Intermediate Hamiltonians for a regularized Yukawa well in two dimensions

In the continuum in two dimensions, H = −∇² + V(r) (ħ = 1, mass ½), with V(r) = −5(e^(−r) − e^(−3r))/r. Bound the lowest level E with m = 0, by splitting off a solvable Coulomb Hamiltonian H₀ and projecting the rest on N functions. Errors, in brackets, are relative to the binding energy.

Bounds are rounded outwards (lower ones down, upper ones up), and the Sturmians' κ and Z in the safe direction. Errors come from the printed numbers.

Write H = H₀ + W with W > 0. By Cauchy–Schwarz, W ≥ Σ|i⟩(B⁻¹)ᵢⱼ⟨j| for any N functions, where Bᵢⱼ = ⟨i|1/W|j⟩. Bazley takes H₀'s lowest eigenstates, so the levels are bounded below by those of an N×N matrix, but capped at the first level of H₀ that is left out. Ritz's upper bound uses ⟨i|W|j⟩ in place of B⁻¹. Integrals and eigenvalues are enclosed in interval arithmetic, and errors are measured from the middle of a validated node count's interval. The tables give that matrix's lowest eigenvalue, the cap, and the resulting bounds.

For m = 0, −1.8031487 < E < −1.8031486. The base potential −2/r leaves W = (2 − 5e^(−r) + 5e^(−3r))/r. H₀'s levels begin −4, −4/9 and −0.16, and its first two reduced radial functions are √r e^(−2r) and (1 − 4r/3)√r e^(−2r/3). In the first, ⟨1/W⟩ ≈ 2.706403, whose inverse 0.369494 replaces ⟨W⟩ = 24/7 ≈ 3.42857. For N = 2, with normalized functions, B ≈ [[2.706403, 0.01973504], [0.01973504, 2.015995]] and B⁻¹ ≈ [[0.369520, −0.00361732], [−0.00361732, 0.496068]].
N | matrix's lowest | cap | lower | Ritz
1 | −3.631 | −4/9 | −3.64 (102%) | −0.57 (68%)
2 | −3.6305 | −0.16 | −3.64 (102%) | −0.86 (52%)
3 | −3.6305 | −4/49 | −3.64 (102%) | −0.89 (51%)
4 | −3.6305 | −4/81 | −3.64 (102%) | −0.90 (50%)
6 | −3.6305 | −4/169 | −3.64 (102%) | −0.91 (50%)

Bound Coulomb states are not complete, but the Sturmians Sₙ, which are √r e^(−κr) times Laguerre polynomials orthonormal in the weight 1/r, are. With a base −Z/r, they make H₀ + κ² diagonal, with entries 2κ(n + 0.5) − Z for n = 0, 1, …. Projecting W on Sₙ/r then proves E ≥ −κ² if that diagonal plus B⁻¹ is positive, and no omitted entry is negative. Any Z ≥ 2 keeps W positive, and Z is taken about as large as the omitted entries allow. The Ritz column uses its own κ, at which −κ² is its result. For N = 1, κ = 1.382 and Z = 4.1 give the entries −2.718 and 0.046, and B⁻¹ ≈ 2.71832 lifts the first to 0.00032. For N = 2, κ = 1.3486 and Z = 6.7 give the entries −5.3514, −2.6542 and 0.043. Then B ≈ [[0.18650811, −0.0084133951], [−0.0084133951, 0.17763756]], and the sum [[0.021777, 0.25449], [0.25449, 2.9873]] has determinant 0.00029.
N | κ | Z | lower | Sturmian Ritz | time
1 | 1.382 | 4.1 | −1.91 (5.9%) | −1.66 (7.9%) | 50 ms
2 | 1.3486 | 6.7 | −1.819 (0.88%) | −1.710 (5.2%) | 0.1 s
3 | 1.34354 | 9.4 | −1.8051 (0.11%) | −1.777 (1.5%) | 0.2 s
4 | 1.342913 | 12 | −1.80342 (0.015%) | −1.7977 (0.30%) | 0.4 s
6 | 1.3428187 | 17 | −1.803163 (0.00080%) | −1.803063 (0.0048%) | 0.7 s
From below, one Sturmian beats the best result with six bound states.